A one-dimensional mixture of four Bose gases and one Fermi gas with contact repulsion

Spinless particles fill an infinite line, with ħ = 1, total density 1 and pair potentials λc δ(x − x′). We bound the ground-state energy per particle, E, at λ = 0.05, 0.1, 1 and 2.

Species | Density | Mass | c with A | c with B | c with C | c with D | c with E
A (boson) | 0.3 | 1 | 2 | 2 | 1 | 2 | 2
B (boson) | 0.3 | 1 | 2 | 2 | 2 | 0 | 2
C (boson) | 0.1 | 1 | 1 | 2 | 4 | 2 | 0
D (boson) | 0.1 | 1 | 2 | 0 | 2 | 8 | 2
E (fermion) | 0.2 | 1 | 2 | 2 | 0 | 2 | –

Bounds on E and e(γ) are rounded outwards (lower ones down, upper ones up). Gaps come from the printed numbers.

A Lieb–Liniger gas of density n, inverse mass μ and coupling g has the energy density μn³e(γ)/2, with γ = g/(μn). Here e rises from γ at weak coupling to π²/3, and is enclosed from its integral equation, at the unrounded γ. The lowest state of any symmetry is bosonic, so this is a lower bound for any set of species that share μ and g. Split H into such pieces, where the μ's of those that hold a species add to at most its 1/mass, and the g's of those that hold a pair to at most its λc. The pieces' energies add to a lower bound. Like fermions never meet, so their coupling counts as ∞.

λ | Piece | n | μ | g | γ | e(γ) ≥ | Energy
0.05 | ABC | 0.7 | 0.64 | 0.039 | 0.0871 | 0.076643 | 0.008412
0.05 | ABE | 0.8 | 0.17 | 0.061 | 0.449 | 0.33395 | 0.014534
0.05 | CD | 0.2 | 0.3 | 0.1 | 1.67 | 0.92835 | 0.001114
0.05 | DE | 0.3 | 0.063 | 0.1 | 5.29 | 1.8155 | 0.001544
0.05 | C | 0.1 | 0.06 | 0.061 | 10.2 | 2.3224 | 0.000070
0.05 | D | 0.1 | 0.637 | 0.2 | 3.14 | 1.3880 | 0.000442
0.05 | E | 0.2 | 0.767 | ∞ | ∞ | 3.2898 | 0.010093
So E ≥ 0.0362. Unused coupling: AC 0.011, AD 0.1, AE 0.039, BC 0.061, BE 0.039.
0.1 | ABC | 0.7 | 0.37 | 0.022 | 0.0849 | 0.07490 | 0.00475
0.1 | ABE | 0.8 | 0.5 | 0.178 | 0.445 | 0.3317 | 0.04246
0.1 | CD | 0.2 | 0.46 | 0.2 | 2.17 | 1.109 | 0.00204
0.1 | DE | 0.3 | 0.12 | 0.2 | 5.56 | 1.855 | 0.00301
0.1 | C | 0.1 | 0.17 | 0.178 | 10.5 | 2.342 | 0.00020
0.1 | D | 0.1 | 0.42 | 0.4 | 9.52 | 2.275 | 0.00048
0.1 | E | 0.2 | 0.38 | ∞ | ∞ | 3.289 | 0.00500
So E ≥ 0.0579. Unused coupling: AC 0.078, AD 0.2, AE 0.022, BC 0.178, BE 0.022.
1 | ABE | 0.8 | 1 | 2 | 2.50 | 1.211 | 0.3100
1 | CD | 0.2 | 1 | 2 | 10.0 | 2.310 | 0.0092
So E ≥ 0.319. Unused coupling: AC 1, AD 2, BC 2, CC 2, DD 6, DE 2.
2 | ABE | 0.8 | 1 | 4 | 5.00 | 1.768 | 0.4526
2 | CD | 0.2 | 1 | 4 | 20.0 | 2.724 | 0.0109
So E ≥ 0.463. Unused coupling: AC 2, AD 4, BC 4, CC 4, DD 12, DE 4.

From above, a group of species shares one Lieb–Liniger wavefunction, with μ averaged over its particles and g over its pairs. Groups that overlap are independent, and add the mean field λc n n′ for each two of their species. Separate domains divide the line; n is then the density inside one, and its energy is weighted by its share.

λ | Group | Domain (share) | n | μ | g | γ | e(γ) ≤ | Energy
0.05 | ABC | 1 (1) | 0.7 | 1 | 47/490 | 0.137 | 0.1168 | 0.02003
0.05 | D | 1 (1) | 0.1 | 1 | 0.4 | 4.00 | 1.585 | 0.00079
0.05 | E | 1 (1) | 0.2 | 1 | ∞ | ∞ | 3.290 | 0.01316
Mean field adds 0.01800, so E ≤ 0.0520.
0.1 | ABC | 1 (1) | 0.7 | 1 | 47/245 | 0.274 | 0.2181 | 0.03740
0.1 | D | 1 (1) | 0.1 | 1 | 0.8 | 8.00 | 2.147 | 0.00107
0.1 | E | 1 (1) | 0.2 | 1 | ∞ | ∞ | 3.290 | 0.01316
Mean field adds 0.03600, so E ≤ 0.0877.
1 | A | 1 (0.31) | 30/31 | 1 | 2 | 2.07 | 1.074 | 0.1509
1 | B | 2 (0.33) | 10/11 | 1 | 2 | 2.20 | 1.118 | 0.1386
1 | D | 2 (0.33) | 10/33 | 1 | 8 | 26.4 | 2.846 | 0.0131
1 | C | 3 (0.36) | 5/18 | 1 | 4 | 14.4 | 2.549 | 0.0098
1 | E | 3 (0.36) | 5/9 | 1 | ∞ | ∞ | 3.290 | 0.1015
So E ≤ 0.414.
2 | A | 1 (0.33) | 10/11 | 1 | 4 | 4.40 | 1.664 | 0.2063
2 | B | 2 (0.35) | 6/7 | 1 | 4 | 4.67 | 1.712 | 0.1887
2 | D | 2 (0.35) | 2/7 | 1 | 16 | 56.0 | 3.068 | 0.0125
2 | C | 3 (0.32) | 5/16 | 1 | 8 | 25.6 | 2.834 | 0.0138
2 | E | 3 (0.32) | 0.625 | 1 | ∞ | ∞ | 3.290 | 0.1285
So E ≤ 0.550.

Method | λ = 0.05 | λ = 0.1 | λ = 1 | λ = 2
E ≥, pieces of one species (0.1 s per λ) | 0.0214 | 0.0275 | 0.070 | 0.083
E ≥, pieces of up to two species (0.1 s) | 0.0308 | 0.0454 | 0.189 | 0.255
E ≥, pieces of up to three species (0.2 s) | 0.0362 | 0.0579 | 0.319 | 0.463
E ≥, pieces of up to four species (0.2 s) | 0.0362 | 0.0579 | 0.319 | 0.463
E ≥, pieces of up to five species (0.2 s) | 0.0362 | 0.0579 | 0.319 | 0.463
E ≤, all independent | 0.0530 | 0.0906 | 0.701 | 1.344
E ≤, one group | 1.6450 | 1.6450 | 1.645 | 1.645
E ≤, all apart | 0.1287 | 0.1945 | 0.727 | 0.983
E ≤, best grouping | 0.0520 | 0.0877 | 0.414 | 0.550
best gap/upper bound | 30% | 34% | 23% | 16%